Sobolev-type inequalities for a Coulomb-plus-linear potential in three dimensions

(a) A particle in three dimensions has H = −∇² + V with V = r/4 − 2/r (ħ²/2m = 1). E₀ is its lowest energy. Bound E₀ from below by integrals over the classically allowed region.
(b) As in (a), with V = 2r − 2/r.
(c) As in (a), with V = 9r − 2/r.

Bounds are rounded outwards (lower ones down, upper ones up), and integrals are rounded up. Gaps and percentages come from the rounded numbers as printed.

(a) The ground state has no node, so work among radial states. Here ∇²ψ = ψ″ + 2ψ′/r, with weight r².

On the line, a well −v binds with energy at most κ², where κ^(2p − 1) = Cₚ∫vᵖ, C₁ = 1/2, C₂ = 3/16 and C₃ = 5/36 (Keller's sharp form of Sobolev's inequality). In the variable ln r, H ≥ μ says that the well r²(μ − V) binds with κ ≤ 1/2. V increases, so for μ = V(R) it is enough that Cₚ∫r^(2p − 1)(μ − V)ᵖ dr over (0, R) is at most (1/2)^(2p − 1).

With r = Rs, μ − V = a(1 − s) + b(1/s − 1), where a = R/4 and b = 2/R. Let Iₚ = ∫r^(2p − 1)(μ − V)ᵖ over (0, R).

I₁ = R²(a/6 + b/2) = R³/24 + R. At R = 0.95, with each term rounded up, that is at most 0.0358 + 0.95 = 0.9858, within the allowed 1, so E₀ ≥ (1/4)·0.95 − 2/0.95 = −2839/1520 > −1.868.

I₂ = R⁴(a²/60 + ab/15 + b²/12) = R⁶/960 + R⁴/30 + R²/3. At R = 1.3, with each term rounded up, that is at most 0.0051 + 0.0953 + 0.5634 = 0.6638, within the allowed 2/3, so E₀ ≥ (1/4)·1.3 − 2/1.3 = −631/520 > −1.214.

I₃ = R⁶(a³/504 + 3a²b/280 + 3ab²/140 + b³/60) = R⁹/32256 + 3R⁷/2240 + 3R⁵/140 + 2R³/15. At R = 1.1, with each term rounded up, that is at most 0.0001 + 0.0027 + 0.0346 + 0.1775 = 0.2149, within the allowed 9/40, so E₀ ≥ (1/4)·1.1 − 2/1.1 = −679/440 > −1.544.

Upper bound. The mean energy of any trial state is at least E₀. The state ψ = e^(−ar) has ⟨rⁿ⁺¹⟩/⟨rⁿ⟩ = (n + 3)/(2a), and kinetic energy a². So ⟨H⟩ = a² + 3/(8a) − 2a, which has a minimum near a = 1.14, and a = 6/5 gives E₀ ≤ 36/25 + 5/16 − 12/5 = −259/400 < −0.647.

So −1.214 ≤ E₀ ≤ −0.647, a gap of 44% of the kinetic energy (1.30). Numerically (uncertified) E₀ ≈ −0.6572. On the same scale the lower bounds −1.868, −1.214 and −1.544 miss it by 93%, 43% and 68%, and the upper by 0.78%.

(b) With r = Rs, μ − V = a(1 − s) + b(1/s − 1), where a = 2R and b = 2/R.

I₁ = R²(a/6 + b/2) = R³/3 + R. At R = 0.8, with each term rounded up, that is at most 0.1707 + 0.8 = 0.9707, within the allowed 1, so E₀ ≥ 2·0.8 − 2/0.8 = −9/10 = −0.9.

I₂ = R⁴(a²/60 + ab/15 + b²/12) = R⁶/15 + 4R⁴/15 + R²/3. At R = 0.99, with each term rounded up, that is at most 0.0628 + 0.2562 + 0.3267 = 0.6457, within the allowed 2/3, so E₀ ≥ 2·0.99 − 2/0.99 = −199/4950 > −0.0403.

I₃ = R⁶(a³/504 + 3a²b/280 + 3ab²/140 + b³/60) = R⁹/63 + 3R⁷/35 + 6R⁵/35 + 2R³/15. At R = 0.85, with each term rounded up, that is at most 0.0037 + 0.0275 + 0.0761 + 0.0819 = 0.1892, within the allowed 9/40, so E₀ ≥ 2·0.85 − 2/0.85 = −111/170 > −0.6530.

Upper bound. The state ψ = e^(−ar) has ⟨rⁿ⁺¹⟩/⟨rⁿ⟩ = (n + 3)/(2a), and kinetic energy a². So ⟨H⟩ = a² + 3/a − 2a, which has a minimum near a = 1.59, and a = 3/2 gives E₀ ≤ 9/4 + 2 − 3 = 5/4 = 1.25.

A more flexible state does better. Take ψ = (1 + 2r)φ with φ = e^(−7r/3), so that ψ′/φ = −14r/3 − 1/3. Averaging over the normalized φ², ⟨rⁿ⁺¹⟩/⟨rⁿ⟩ = 3(n + 3)/14, so ⟨1/r⟩ = 7/3, ⟨r⟩ = 9/14, ⟨r²⟩ = 27/49 and ⟨r³⟩ = 405/686. Then
  norm = ⟨4r² + 4r + 1⟩ = 108/49 + 18/7 + 1 = 283/49
  kinetic = ⟨196r²/9 + 28r/9 + 1/9⟩ = 12 + 2 + 1/9 = 127/9
  potential = ⟨8r³ + 8r² − 6r − 8 − 2/r⟩ = 1620/343 + 216/49 − 27/7 − 8 − 14/3 = −7607/1029
and E₀ ≤ (127/9 − 7607/1029)/(283/49) = 20740/17829 < 1.1633.

So −0.0403 ≤ E₀ ≤ 1.1633, a gap of 49% of the kinetic energy (2.45). Numerically (uncertified) E₀ ≈ 1.15584. On the same scale the lower bounds −0.9000, −0.0403 and −0.6530 miss it by 84%, 49% and 74%, and the upper bounds 1.2500 and 1.1633 by 3.8% and 0.30%.

(c) With r = Rs, μ − V = a(1 − s) + b(1/s − 1), where a = 9R and b = 2/R.

I₁ = R²(a/6 + b/2) = 3R³/2 + R. At R = 0.6, with each term rounded up, that is at most 0.324 + 0.6 = 0.924, within the allowed 1, so E₀ ≥ 9·0.6 − 2/0.6 = 31/15 > 2.066.

I₂ = R⁴(a²/60 + ab/15 + b²/12) = 27R⁶/20 + 6R⁴/5 + R²/3. At R = 0.7, with each term rounded up, that is at most 0.1589 + 0.2882 + 0.1634 = 0.6105, within the allowed 2/3, so E₀ ≥ 9·0.7 − 2/0.7 = 241/70 > 3.442.

I₃ = R⁶(a³/504 + 3a²b/280 + 3ab²/140 + b³/60) = 81R⁹/56 + 243R⁷/140 + 27R⁵/35 + 2R³/15. At R = 0.64, with each term rounded up, that is at most 0.0261 + 0.0764 + 0.0829 + 0.035 = 0.2204, within the allowed 9/40, so E₀ ≥ 9·0.64 − 2/0.64 = 527/200 = 2.635.

Upper bound. The state ψ = e^(−a²r²/2) has ⟨rⁿ⁺²⟩/⟨rⁿ⟩ = (n + 3)/(2a²) and ⟨r⟩ = 2/(√π·a), and kinetic energy 3a²/2. So ⟨H⟩ = 3a²/2 + 18/(√π·a) − 4a/√π, which has a minimum near a = 1.80, and a = 5/3 gives E₀ ≤ 25/6 + 54/(5√π) − 20/(3√π) = 25/6 + 62/(15√π) < 6.499.

A more flexible state does better. Take ψ = (1 + 4r)φ with φ = e^(−7r/2), so that ψ′/φ = 1/2 − 14r. Averaging over the normalized φ², ⟨rⁿ⁺¹⟩/⟨rⁿ⟩ = (n + 3)/7, so ⟨1/r⟩ = 7/2, ⟨r⟩ = 3/7, ⟨r²⟩ = 12/49 and ⟨r³⟩ = 60/343. Then
  norm = ⟨16r² + 8r + 1⟩ = 192/49 + 24/7 + 1 = 409/49
  kinetic = ⟨196r² − 14r + 1/4⟩ = 48 − 6 + 1/4 = 169/4
  potential = ⟨144r³ + 72r² − 23r − 16 − 2/r⟩ = 8640/343 + 864/49 − 69/7 − 16 − 7 = 3418/343
and E₀ ≤ (169/4 + 3418/343)/(409/49) = 71639/11452 < 6.256.

So 3.442 ≤ E₀ ≤ 6.256, a gap of 57% of the kinetic energy (4.98). Numerically (uncertified) E₀ ≈ 6.2237. On the same scale the lower bounds 2.066, 3.442 and 2.635 miss it by 83%, 56% and 72%, and the upper bounds 6.499 and 6.256 by 5.5% and 0.65%.